Blume–Capel model on the tetragonal lattice of chains, with J₁, J₂, h and D

The infinite tetragonal lattice of chains consists of the integer points (x, y, z), with metric R² = 3x² + 3y² + z². Each site has a spin S = 0 or ±1, and H = Σ J SᵢSⱼ + Σ D Sᵢ² − Σ h Sᵢ, counting each pair once, with couplings labelled by symmetry class.

class | R² | example | pairs per site
1 | 1 | (0,0,0) to (0,0,1) | 1
2 | 3 | (0,0,0) to (1,0,0) | 2

Bound the ground-state energy per site, E₀, for (J₁, J₂, h, D) = (3, −1, 4, 1), (4, 1, 11, 3), (−3, 1, 1, 2) and (3, 1, 2, 1).

With spatial averages M = ⟨S⟩, Q = ⟨S²⟩ and C = ⟨SᵢSⱼ⟩, the energy per site is E = J₁C₁ + 2J₂C₂ − hM + DQ. An inequality that holds in every state of a small cluster can be averaged over all the cluster's symmetry images. That makes it a linear constraint on these moments in any configuration, periodic or not. Below, a, b, c, … are the values on a cluster's sites, in order, and brackets give the classes of their pairs. Each step adds a constraint that the last optimum violates, and minimizes E again. The steps were picked from a wider search, with the final certificate known.

For (3, −1, 4, 1), E = −4M + Q + 3C₁ − 2C₂. Term by term, E ≥ −9 at the moments (M, Q, C₁, C₂) = (1, 0, −1, 1).
On the site a (0,0,0), the integer N = a has ⟨N⟩ = M and ⟨N²⟩ = Q, so N(N−1) ≥ 0 gives L₁ = −M + Q ≥ 0. It was −1 at the last optimum; now linear programming gives E ≥ −8 at (1, 1, −1, 1).
On (0,0,0), (0,0,1) [in class 1], (a+b)(a+b−1) ≥ 0 gives L₂ = −M + Q + C₁ ≥ 0. It was −1; now E ≥ −5 at (1, 1, 0, 1).
On the sites of L₂, (a+b−1)(a+b−2) ≥ 0 gives L₃ = 1 − 3M + Q + C₁ ≥ 0. It was −1; now E ≥ −9/2 at (1/2, 1, −1/2, 1).
On the sites of L₂, −a − b + ab ≥ −1 in all 3² states, so L₄ = 1 − 2M + C₁ ≥ 0. It was −1/2; now E ≥ −4 at (0, 1, −1, 1).
The certificate is E + 4 = 2L₂ + L₄ + (1 − Q) + 2(1 − C₂), in which no term is negative. From above, a search of periodic cells suggests S = −1 where z ≡ 0 mod 2; otherwise S = +1 (2-site cell). Per cell SᵢSⱼ sums to −2 over 2 and 4 over 4 pairs, which matches the optimum, so E₀ = −4.
Relative to the ordering energy (a uniformly random configuration’s energy minus this one’s), 2/3 + 4 = 14/3, the gap went 107%, 86%, 21%, 11%, 0, and dropping one constraint reopens it to 21% (L₂) or 11% (L₄). For general couplings the multipliers are 2J₁ − h on L₂, h − J₁ on L₄, 2J₁ − h − D on (1 − Q) and −2J₂ on (1 − C₂). Varying h alone, the proof holds for 3 ≤ h ≤ 5.

For (4, 1, 11, 3), E = −11M + 3Q + 4C₁ + 2C₂. With L₁ to L₄, E ≥ −6 at (1, 1, 1, −1).
On (0,0,0), (1,0,0) [in class 2], (a+b)(a+b−1) ≥ 0 gives L₅ = −M + Q + C₂ ≥ 0. It was −1; now E ≥ −4 at (1, 1, 1, 0).
The certificate is E + 4 = L₁ + 4L₄ + 2L₅. Take S = +1 where x + y + z ≡ 0 mod 2; otherwise S = 0 (2-site cell). Per cell SᵢSⱼ sums to 0 over 2 and 0 over 4 pairs, and the moments are (1/2, 1/2, 0, 0), so E₀ = −4.
Relative to the ordering energy, 2 + 4 = 6, the gap went 33%, 0, and dropping one constraint reopens it to 25% (L₄) or 33% (L₅). Dropping just L₁ costs nothing. The simpler choice of S = +1 everywhere has moments (1, 1, 1, 1), so the certificate's nonzero term is L₅ = 1, and it lies 2·1 = 2 above the lower bound.

For (−3, 1, 1, 2), E = −M + 2Q − 3C₁ + 2C₂. With L₁ to L₅, E ≥ −4 at (−1, 0, 1, −1).
On the sites of L₂, (a−b)(a−b−1) ≥ 0 gives L₆ = Q − C₁ ≥ 0. It was −1; now E ≥ −3 at (0, 1, 1, −1).
The certificate is E + 3 = L₅ + L₆ + 2(1 − C₁) + (1 + C₂). Take S = −1 where x + y ≡ 0 mod 2; otherwise S = +1 (2-site cell). Per cell SᵢSⱼ sums to 2 over 2 and −4 over 4 pairs, which matches the optimum, so E₀ = −3.
Relative to the ordering energy, 4/3 + 3 = 13/3, the gap went 23%, 0, and dropping one constraint reopens it to 23% (L₅) or 23% (L₆). As Q = 1 + L₆ − (1 − C₁), and Q ≤ 1 always, any configuration within ε of E₀ has 1 − (1/2)ε ≤ Q ≤ 1.

For (3, 1, 2, 1), E = −2M + Q + 3C₁ + 2C₂. With L₁ to L₆, E ≥ −4 at (0, 1, −1, −1).
The certificate is E + 4 = 2L₂ + (1 − Q) + (1 + C₁) + 2(1 + C₂). Take S = −1 where x + y + z ≡ 0 mod 2; otherwise S = +1 (2-site cell). Per cell SᵢSⱼ sums to −2 over 2 and −4 over 4 pairs, which matches the optimum, so E₀ = −4.
For general couplings the multipliers are h on L₂, h − D on (1 − Q), J₁ − h on (1 + C₁) and 2J₂ on (1 + C₂). Varying D alone, the proof holds for D ≤ 2.

The searches whose results were kept took 0.1 s.